Two coupled potential curves

(a) A particle on the line with two internal states has H = −d²/dx² + [[V₁, C], [C, V₂]] (ħ²/2m = 1), with V₁ = x² + 2x, V₂ = 4x² − x and C = 3. Enclose its lowest energy E₀.
(b) As in (a), with V₂ = 4x² − x + 1.
(c) As in (a), with V₂ = 4x² − x + 4.

Bounds are rounded outwards (lower ones down, upper ones up). Gaps and percentages come from the rounded numbers as printed.

(a) Each channel obeys −d²/dx² ≥ W′ − W² with a W of its own. So with Uᵢ = Vᵢ + Wᵢ′ − Wᵢ², H ≥ E if U₁ > E and (U₁ − E)(U₂ − E) ≥ C² everywhere.

The uncoupled oscillators' W₁ = x + 1 and W₂ = 2x − 1/4 give the constants 0 and 31/16, so E₀ ≥ 31/32 − √((31/32)² + 9) > −2.184.

Take W₁ = 7x/8 + 3/8 and W₂ = 7x/4 + 1/4, and E = −37/20. Then
  U₁ − E = 15x²/64 + 43x/32 + 827/320 = (15/64)(x + 43/15)² + 79/120
  U₂ − E = 15x²/16 − 15x/8 + 283/80
  (U₁ − E)(U₂ − E) − C² = 225x⁴/1024 + 105x³/128 + 375x²/512 − 59x/640 + 3641/25600 = (225/1024)(x² + 28x/15 − 1/10)² + (11/1024)(x − 26/55)² + 6201/45056
so E₀ ≥ −37/20 = −1.85.

Upper bound. Put exp(−a(x − bᵢ)²/2) in channel i, with overlap exp(−a(b₁ − b₂)²/4). For a = 6/5, b₁ = −3/5 and b₂ = −1/5, the channels' energies are 3/5 + 5/12 − 21/25 = 53/300 and 3/5 + 5/3 + 9/25 = 197/75, and their coupling is 3e^(−6/125). So E₀ ≤ 841/600 − √((49/40)² + 9e^(−12/125)) < −1.709.

So −1.850 ≤ E₀ ≤ −1.709, a gap of 11% of the height above the lower adiabatic curve's minimum (1.26). Numerically (uncertified) E₀ ≈ −1.7675. On the same scale the lower bounds −2.184 and −1.850 miss it by 33% and 6.5%, and the upper by 4.6%.

(b) The uncoupled oscillators' W₁ = x + 1 and W₂ = 2x − 1/4 give the constants 0 and 47/16, so E₀ ≥ 47/32 − √((47/32)² + 9) = 47/32 − 5√457/32 > −1.872.

Take W₁ = 7x/8 + 1/2 and W₂ = 7x/4 + 5/16, and E = −31/20. Then
  U₁ − E = 15x²/64 + 9x/8 + 87/40 = (15/64)(x + 12/5)² + 33/40
  U₂ − E = 15x²/16 − 67x/32 + 5379/1280
  (U₁ − E)(U₂ − E) − C² = 225x⁴/1024 + 1155x³/2048 + 10953x²/16384 + 1779x/10240 + 7173/51200 = (225/1024)(x² + 77x/60 + 1/5)² + (7/32)(x + 39/280)² + 2277/17920
so E₀ ≥ −31/20 = −1.55.

For a = 5/4, b₁ = −1/2 and b₂ = −1/8, the channels' energies are 5/8 + 2/5 − 3/4 = 11/40 and 5/8 + 8/5 + 19/16 = 273/80, and their coupling is 3e^(−45/1024). So E₀ ≤ 59/32 − √((251/160)² + 9e^(−45/512)) < −1.427.

So −1.550 ≤ E₀ ≤ −1.427, a gap of 11% of the height above the lower adiabatic curve's minimum (1.15). Numerically (uncertified) E₀ ≈ −1.4759. On the same scale the lower bounds −1.872 and −1.550 miss it by 34% and 6.4%, and the upper by 4.3%.

(c) The uncoupled oscillators' W₁ = x + 1 and W₂ = 2x − 1/4 give the constants 0 and 95/16, so E₀ ≥ 95/32 − √((95/32)² + 9) > −1.252.

Take W₁ = W₂ = 7x/8 + 11/20, and E = −9/8. Then
  U₁ − E = 15x²/64 + 83x/80 + 679/400 = (15/64)(x + 166/75)² + 206/375
  U₂ − E = 207x²/64 − 157x/80 + 2279/400
  (U₁ − E)(U₂ − E) − C² = 3105x⁴/4096 + 7413x³/2560 + 61307x²/12800 + 41277x/16000 + 107441/160000 = (x + 2/5)²[(3105/4096)(x + 7814/5175)² + 127111/115000] + (49/15000)(x − 286/35)²
so E₀ ≥ −9/8 = −1.125.

For a = 1, b₁ = −3/4 and b₂ = −1/4, the channels' energies are 1/2 + 1/2 − 15/16 = 1/16 and 1/2 + 2 + 9/2 = 7, and their coupling is 3e^(−1/16). So E₀ ≤ 113/32 − √((111/32)² + 9e^(−1/8)) < −0.938.

So −1.125 ≤ E₀ ≤ −0.938, a gap of 19% of the height above the lower adiabatic curve's minimum (1.00). Numerically (uncertified) E₀ ≈ −0.9602. On the same scale the lower bounds −1.252 and −1.125 miss it by 29% and 16%, and the upper by 2.2%.